Boundary terms in a cluster bound for the extended Hubbard model of poly(2,5-pentalenylene oxide)

An infinite chain of C8H4O units is modelled by one π orbital on each of the sites A, B, C, D, E, F, G, L (carbon); M (two-coordinate oxygen). Each cell's bonds, with the far end's cell offset in brackets, are of four types:
  α: A–B, A–C, F–L, G–L, with t = 2.4
  β: B–D, C–E, D–F, E–G, with t = 2.4
  γ: D–E, with t = 2.2
  δ: L–M, M–A(1), with t = 1.8
Coordination numbers are 3 for A, D, E and L, and 2 for B, C, F, G and M.

  H = Σ_bonds [−t T_ij + V q_i q_j] + Σ_sites [(U/2) q_i² + ε q_i],

with T_ij = Σ_σ (c†_iσ c_jσ + h.c.) and q_i = n_i − Z_i. Here V = 3 and U = 10; ε = 0, Z = 1 on A, B, C, D, E, F, G and L; ε = −2, Z = 2 on M. Energies are in eV. There are n = 11/9 electrons per site, or 11 per cell (the neutral chain has 10 per cell, so it is doped), and e is the ground-state energy per site.

Take the cluster D0 E0 F0 L0 M0, with sites numbered 1 to 5 in that order. Sites are named by position, so B1 is site B of cell 1. Which equalities between the means of equivalent operators raise its lower bound on e most, once the weights of H's own terms are optimized?

Bounds are rounded outwards (lower ones down, upper ones up). Gaps and percentages come from the printed numbers.

Averaging a ground state over the lattice's symmetries keeps its energy and gives equivalent terms equal means. The equivalent sites are A ~ L, B ~ C ~ F ~ G and D ~ E. So if a cluster operator h has the same total coefficient, for each type of term, as one cell of H − μ Σ q_i, then 9e − μ = ⟨h⟩, which is at least the lowest level λ of h over all sectors of particle number and Sᶻ. Each bound has its own best μ, and a cluster's means refer to a mixture of the lowest states of h with the right density. The cluster has the bonds α 34, β 13, γ 12, δ 45. Equal weights give
  h = −9.6(T_13 + T_34) − 2.2 T_12 − 3.6 T_45 + 10 q_4² + 20 q_3² + 5(q_1² + q_2² + q_5²) + 12(q_1 q_3 + q_3 q_4) + 3 q_1 q_2 + 6 q_4 q_5 − 2 q_5 − μ[(q_1 + q_2 + q_5) + 2 q_4 + 4 q_3],
and e ≥ −2.1072 at μ ≈ 3.95. The largest sector has 100 states. Some of the means that should agree are (uncertified)
  q_1² 0.416, q_2² 0.261;
  q_1 −0.110, q_2 0.185.
The optimized weights, at μ = 4, round to
  h = −9.6 T_34 − 9.6 T_13 − 2.2 T_12 − 3.6 T_45 + 10 q_4² + 20 q_3² + 8.22 q_1² + 1.78 q_2² + 5 q_5² + 12 q_3 q_4 + 12 q_1 q_3 + 3 q_1 q_2 + 6 q_4 q_5 − 6 q_5 − 8 q_4 − 16 q_3 − 6.24 q_1 − 1.76 q_2.
With 0, 1, 2, … electrons the lowest levels are about 143.00, 76.66, 34.55, 10.10, −8.46, −17.32, −22.319, −22.318, −19.43, −1.79, 35.00. The proved minimum gives e ≥ [−22.3188 + 4]/9 ≥ −2.0355.

Upper bounds come from trial states. Uncorrelated sites, filled at random so as to minimize just the on-site terms, have energy 347/576. A Hartree–Fock state (local spins up to 0.27, a net spin of 0.06 per site) gives e ≤ −1.1769. Matrix-product states of bond dimension 16, 40 and 100 give e ≤ −1.3849, −1.4075 and −1.4099. A gap is the distance from a lower bound to −1.4099, relative to the energy 347/576 + 1.4099 ≈ 2.0123 gained over the uncorrelated sites.

If operators O₁ and O₂ are equivalent in the lattice, a multiple of O₁ − O₂ may be added to h, and the best one forces ⟨O₁⟩ = ⟨O₂⟩. We write S_i for the spin at i, X_ij = Σ_σ (c†_iσ c_jσ + h.c.)(n_i,−σ − ½), Y_ij = Σ_σ (c†_iσ c_jσ + h.c.)(n_i,−σ − n_j,−σ)² and S_ij = ½ c†_i σ c_j + h.c. (σ being the Pauli matrices). For the five types of operator whose means disagree most, among simple ones on up to three orbitals, imposing just the most violated relation gives
  T_25 − T_15, with mean 0.399: e ≥ −2.0157;
  T_14 − T_24, with mean 0.287: e ≥ −2.0069;
  Y_14 − Y_24, with mean 0.264: e ≥ −2.0040;
  q_4² T_25 − q_4² T_15, with mean 0.196: e ≥ −2.0130;
  X_52 − X_51, with mean 0.194: e ≥ −2.0159.
Each step below makes such trials and keeps the best, reoptimizing all coefficients. An arrow is a translation, and ~ another symmetry.
step | O₁ | O₂ | their sites | ⟨O₁⟩, ⟨O₂⟩ before | both after | lower bound | its rise as a share of the starting gap
1 | Y_14 | Y_24 | D0 L0 ~ E0 L0 | −0.147, −0.411 | −0.162 | −2.0040 | 5.0%
2 | q_4² T_25 | q_4² T_15 | L0 E0 M0 ~ L0 D0 M0 | 0.162, −0.024 | 0.049 | −1.9821 | 3.5%
3 | S_1·S_4 | S_2·S_4 | D0 L0 ~ E0 L0 | 0.042, −0.104 | 0.021 | −1.9566 | 4.1%
4 | q_2 T_14 | q_1 T_24 | E0 D0 L0 ~ D0 E0 L0 | 0.058, −0.036 | 0.026 | −1.9404 | 2.6%
5 | X_14 | X_24 | D0 L0 ~ E0 L0 | 0.006, −0.092 | −0.015 | −1.9247 | 2.5%
6 | T_24 | T_14 | E0 L0 ~ D0 L0 | −0.363, −0.455 | −0.440 | −1.9159 | 1.4%
7 | X_41 | X_42 | L0 D0 ~ L0 E0 | −0.026, −0.086 | −0.060 | −1.9122 | 0.6%
8 | X_52 | X_51 | M0 E0 ~ M0 D0 | 0.065, 0.006 | 0.031 | −1.9073 | 0.8%
9 | q_1 q_4 | q_2 q_4 | D0 L0 ~ E0 L0 | 0.038, −0.011 | 0.019 | −1.9045 | 0.4%
10 | q_1² T_24 | q_2² T_14 | D0 E0 L0 ~ E0 D0 L0 | −0.162, −0.191 | −0.171 | −1.9019 | 0.4%
11 | X_12 | X_21 | D0 E0 ~ E0 D0 | 0.131, 0.097 | 0.125 | −1.9012 | 0.1%
12 | S_1·S_24 | S_2·S_14 | D0 E0 L0 ~ E0 D0 L0 | 0.136, 0.105 | 0.126 | −1.8989 | 0.4%

At step 3 the largest mismatch, 0.208 between X_12 and X_21, would have gained 0.0111, against 0.0255 for the one kept.

Optimizing the weights of H's terms imposes 2 relations and gives −2.0355. Whole families, with P_ij = c†_i↑ c†_i↓ c_j↓ c_j↑ + h.c. and R_kij = c†_k↑ c†_k↓ (c_i↓ c_j↑ + c_j↓ c_i↑) + h.c., add to that:
family | more relations | lower bound | share of that gap closed
+ S_i·S_j | 2 | −1.9761 | 9.5%
+ q_k² S_i·S_j | 5 | −1.9808 | 8.7%
+ T_ij | 2 | −1.9845 | 8.2%
+ X_ij | 5 | −1.9850 | 8.1%
+ Y_ij | 2 | −1.9883 | 7.5%
+ q_k T_ij | 5 | −1.9929 | 6.8%
+ q_k² T_ij | 5 | −1.9930 | 6.8%
+ S_k·S_ij | 5 | −1.9967 | 6.2%
+ q_k S_i·S_j | 5 | −2.0154 | 3.2%
+ q_i q_j² | 5 | −2.0170 | 3.0%
+ q_i q_j | 2 | −2.0247 | 1.7%
+ R_kij | 5 | −2.0253 | 1.6%
+ P_ij | 2 | −2.0281 | 1.2%
+ q_k q_i q_j | 1 | −2.0350 | 0.1%
+ the families on up to two orbitals together | 22 | −1.9037 | 21%
+ the families on up to three orbitals together | 53 | −1.8900 | 23%
The first eight families' largest mismatches at the optimized weights are S_1·S_4 0.034 against S_2·S_4 −0.137; q_2² S_1·S_4 0.007 against q_1² S_2·S_4 −0.048; T_25 0.352 against T_15 −0.047; X_52 0.169 against X_51 −0.025; Y_14 −0.147 against Y_24 −0.411; q_4 T_25 0.166 against q_4 T_15 0.013; q_4² T_25 0.186 against q_4² T_15 −0.010; S_2·S_45 0.115 against S_1·S_45 −0.049.
The family q_i² q_j², with two relations, gains next to nothing alone and has no row. The last row took 1 s from a warm start, and the twelve chosen relations reach 94% of its gain over their starting point.

The gap 0.4801 of the best bound splits among the terms of H by the difference of their uncertified means:
term | coefficient per site | mean in the bound | in the best trial state | part of the gap
q_i² on A and L | 10/9 | 0.37471 | 0.34702 | −0.0308
q_i² on B, C, F and G | 20/9 | 0.37466 | 0.29975 | −0.1665
q_i² on D and E | 10/9 | 0.39816 | 0.40604 | 0.0088
T_ij on α bonds | −16/15 | 1.48243 | 1.14429 | 0.3607
q_i q_j on α bonds | 4/3 | −0.20201 | −0.12656 | 0.1006
T_ij on β bonds | −16/15 | 1.03867 | 0.95460 | 0.0897
q_i q_j on β bonds | 4/3 | −0.12940 | −0.10158 | 0.0371
T_ij on γ bonds | −11/45 | 1.17255 | 1.01256 | 0.0391
q_i q_j on γ bonds | 1/3 | −0.13115 | −0.10264 | 0.0095
T_ij on δ bonds | −0.4 | 0.32445 | 0.26689 | 0.0230
Three smaller terms, not listed, make up 0.0088. These approximate parts add up to 0.4800.

Result: −1.8900 ≤ e ≤ −1.4099 eV, a gap of 24%. The lower bound comes from adding the families on up to three orbitals together, by a separate certificate that is not shown. The best mean-field energy found, −1.1769, is too high by 0.2330 to 0.7131.